The minimal polynomial of the transverse-field Ising model on a single bond

Each site has a spin ½ with Pauli matrices X, Y, Z, and a string is a product of these. Without writing a matrix, find the lowest eigenvalue E₀ of
  (a) H = −3Z₁Z₂ − X₁ − X₂
  (b) H = Z₁Z₂ − 3X₁ − 3X₂
  (c) H = −Z₁Z₂ − 4X₁ − 4X₂

(a) In H², only commuting pairs leave cross terms:
  2(−X₁)(−X₂) = 2X₁X₂
Multiplying on,
  H² = 11 + 2X₁X₂
  H³ = −33Z₁Z₂ − 13X₁ − 13X₂ + 6Y₁Y₂
  H⁴ = 125 + 44X₁X₂

Try H⁴ = a + bH + cH² + dH³. Four of the coefficients require
  X₁X₂: 2c = 44
  Y₁Y₂: 6d = 0
  constant: a + 11c = 125
  Z₁Z₂: −3b − 33d = 0
The only solution is a = −117, b = 0, c = 22, d = 0, and it fits every string. No lower degree works, so the eigenvalues are exactly the roots of x⁴ − 22x² + 117 = (x − 3)(x + 3)(x² − 13). The lowest root is −√13 ≈ −3.6056.

Dividing out that root leaves q(x) = x³ − √13 x² − 9x + 9√13, with q(E₀) = −8√13, and the projector on the lowest level is
  q(H)/q(E₀) = (1/4)[1 + (3√13/13)Z₁Z₂ + (2√13/13)X₁ + (2√13/13)X₂ + X₁X₂ − (3√13/13)Y₁Y₂].
Its trace is 4·(1/4) = 1, the number of ground states, and each coefficient in the bracket is that string's mean over them. As a check, ⟨H⟩ = −3·(3√13/13) − 2√13/13 − 2√13/13 = −√13.

(b) The cross terms are
  2(−3X₁)(−3X₂) = 18X₁X₂
Multiplying on,
  H² = 19 + 18X₁X₂
  H³ = 19Z₁Z₂ − 111X₁ − 111X₂ − 18Y₁Y₂
  H⁴ = 685 + 684X₁X₂

Try H⁴ = a + bH + cH² + dH³. Four of the coefficients require
  X₁X₂: 18c = 684
  Y₁Y₂: −18d = 0
  constant: a + 19c = 685
  Z₁Z₂: b + 19d = 0
The only solution is a = −37, b = 0, c = 38, d = 0, which fits every string and gives x⁴ − 38x² + 37 = (x − 1)(x + 1)(x² − 37). The lowest root is −√37 ≈ −6.0828.

Now q(x) = x³ − √37 x² − x + √37, with q(E₀) = −72√37, and
  q(H)/q(E₀) = (1/4)[1 − (√37/37)Z₁Z₂ + (6√37/37)X₁ + (6√37/37)X₂ + X₁X₂ + (√37/37)Y₁Y₂].
Its trace is 4·(1/4) = 1. As a check, ⟨H⟩ = −√37/37 − 3·(6√37/37) − 3·(6√37/37) = −√37.

(c) The cross terms are
  2(−4X₁)(−4X₂) = 32X₁X₂
Multiplying on,
  H² = 33 + 32X₁X₂
  H³ = −33Z₁Z₂ − 260X₁ − 260X₂ + 32Y₁Y₂
  H⁴ = 2113 + 2112X₁X₂

Try H⁴ = a + bH + cH² + dH³. Four of the coefficients require
  X₁X₂: 32c = 2112
  Y₁Y₂: 32d = 0
  constant: a + 33c = 2113
  Z₁Z₂: −b − 33d = 0
The only solution is a = −65, b = 0, c = 66, d = 0, which fits every string and gives x⁴ − 66x² + 65 = (x − 1)(x + 1)(x² − 65). The lowest root is −√65 ≈ −8.0623.

Now q(x) = x³ − √65 x² − x + √65, with q(E₀) = −128√65, and
  q(H)/q(E₀) = (1/4)[1 + (√65/65)Z₁Z₂ + (8√65/65)X₁ + (8√65/65)X₂ + X₁X₂ − (√65/65)Y₁Y₂].
Its trace is 4·(1/4) = 1. As a check, ⟨H⟩ = −√65/65 − 4·(8√65/65) − 4·(8√65/65) = −√65.